Sturmian bounds for Be₂H₄¹¹⁺ as a piece of the body-centred cubic lattice

Nuclei 1–6, of charges 1, 4, 1, 1, 1, 4, are fixed at (0,1,0), (0,1,2), (1,0,1), (2,1,0), (3,0,1) and (3,2,1), in units of 0.6/√3. An electron in ℝ³, at distances r₁, …, r₆ from them, has H = −½Δ − 1/r₁ − 4/r₂ − 1/r₃ − 1/r₄ − 1/r₅ − 4/r₆ in atomic units. We enclose its ground energy E.

Bounds are rounded outwards (lower ones down, upper ones up), and the ratios Mv/v up for E's lower bound and down for its upper one. Gaps and percentages of −E come from the printed bounds.

The point group C₂ makes the sites within {1,5}, {2,6} and {3,4} equivalent. The table gives the distances Rᵢⱼ, the potential of the other charges Zⱼ, and ⟨H⟩ (rounded up) in each nucleus's own 1s orbital. Distances, overlaps and matrices are shown rounded, but used unrounded.
site | to 1 | to 2 | to 3 | to 4 | to 5 | to 6 | Σ Zⱼ/Rᵢⱼ | 1s energy
1 | 0 | 0.693 | 0.6 | 0.693 | 1.15 | 1.15 | 13.2 | −8.93
2 | 0.693 | 0 | 0.6 | 0.980 | 1.15 | 1.15 | 8.48 | −16.4
3 | 0.6 | 0.6 | 0 | 0.6 | 0.693 | 0.980 | 15.5 | −9.45
Site 2 gives E ≤ −16.4, and merging all 12 units of charge gives E ≥ −72.

In the inner product of −½Δ + k²/2, k/rᵢ = Σₙ Pᵢₙ/n, where Pᵢₙ projects on the n² Sturmians of shell n about site i (hydrogen orbitals, all with exponent k). So H ≥ −k²/2 exactly when K = Σ ZᵢPᵢₙ/n is at most k (Birman–Schwinger). Past shell N, replacing 1/n by 1/(N+1) raises K and gives a lower bound on E, while replacing it by 0 gives an upper bound. As Σₙ Pᵢₙ = 1, either leaves a finite matrix.

For N = 1, K ≤ 6 + ½Σ ZᵢPᵢ₁, and that sum's nonzero eigenvalues are those of Mᵢⱼ = S(Rᵢⱼ)Zⱼ, with the overlap S(R) = (1+kR)e^(−kR). For a positive v, the top one lies between the least and greatest (Mv)ᵢ/vᵢ (Collatz–Wielandt). At k = 8.1, S(0.6) = 0.045, S(0.693) = 0.024, S(0.980) = 0.0032 and S(1.15) = 0.00094. Here are M, with its columns summed over equivalent sites, and a v:
M | 1,5 | 2,6 | 3,4 | v | Mv/v
1 | 1.001 | 0.100 | 0.070 | 1 | 1.171
2 | 0.025 | 4.004 | 0.049 | 1 | 4.078
3 | 0.070 | 0.194 | 1.045 | 1 | 1.310
So K ≤ 6 + 4.078/2 ≤ 8.1, and E ≥ −32.805.
For the upper bound, K ≥ Σ ZᵢPᵢ₁. At k = 4.3, S(0.6) = 0.271, S(0.693) = 0.202, S(0.980) = 0.077 and S(1.15) = 0.042. Here are M, with its columns summed over equivalent sites, and a v:
M | 1,5 | 2,6 | 3,4 | v | Mv/v
1 | 1.042 | 0.979 | 0.474 | 1 | 4.453
2 | 0.245 | 4.170 | 0.348 | 3 | 4.367
3 | 0.474 | 1.394 | 1.271 | 1 | 5.925
So K reaches 4.367 ≥ 4.3, and E ≤ −9.245.

More shells, with k tuned, give these bounds in interval arithmetic. Only functions invariant under C₂ are needed, as the ground state is positive.
N | functions | tail 12/(N+1) | lower | upper | gap/(−E) | time
1 | 3 | 6 | −32.1 | −9.6 | 129% | 40 ms
2 | 15 | 4 | −22.7 | −12.4 | 59% | 30 ms
3 | 42 | 3 | −19.4 | −15.1 | 25% | 40 ms
4 | 90 | 12/5 | −18.3 | −16.4 | 11% | 40 ms
6 | 273 | 12/7 | −17.75 | −17.15 | 3.4% | 0.2 s
8 | 612 | 4/3 | −17.62 | −17.34 | 1.6% | 0.8 s
12 | 1950 | 12/13 | −17.547 | −17.447 | 0.57% | 8.1 s
From N = 8 to 12 the gap falls like N^−2.5. The upper bound passes site 2's −16.4 by N = 6. An uncertified Ritz calculation in 330 Gaussians gives −17.51.

A cut only misprices the weight beyond it. Here, uncertified, are the N = 12 trial state's weights ⟨Pᵢₙ⟩ in percent, the Gaussians' ⟨1/rᵢ⟩ = −∂E/∂Zᵢ, and the same derivative of the N = 2 lower bound.
site | n=1 | 2 | 3 | 4 | 5 | n>5 | ⟨1/rᵢ⟩ | at N=2
1 | 4.2 | 19.4 | 31.6 | 18.3 | 10.0 | 16.5 | 1.32 | 2.18
2 | 36.8 | 15.2 | 13.1 | 13.5 | 9.5 | 11.9 | 2.26 | 4.24
3 | 10.7 | 29.6 | 27.4 | 13.4 | 8.3 | 10.6 | 1.64 | 2.26
So ⟨−½Δ⟩ ≈ −17.51 + 2×1.32 + 8×2.26 + 2×1.64 ≈ 6.5. Cutting only some sites from 8 shells to 2 drops the lower bound from −17.62 to −19.94 for {2,6} (13% of −E), −18.28 for {1,5} (3.8%) and −18.12 for {3,4} (2.9%).

Changing the charge of {3,4}, at N = 8:
charge | E
0.25 | [−15.29, −14.98]
0.5 | [−16.05, −15.74]
0.75 | [−16.82, −16.53]
1 | [−17.62, −17.34]
1.25 | [−18.45, −18.18]
1.5 | [−19.31, −19.05]
E is concave in it, with slope −2⟨1/r₃⟩. So the chords from 1 to 0.25 and 1.5 prove 1.3 ≤ ⟨1/r₃⟩ ≤ 1.97.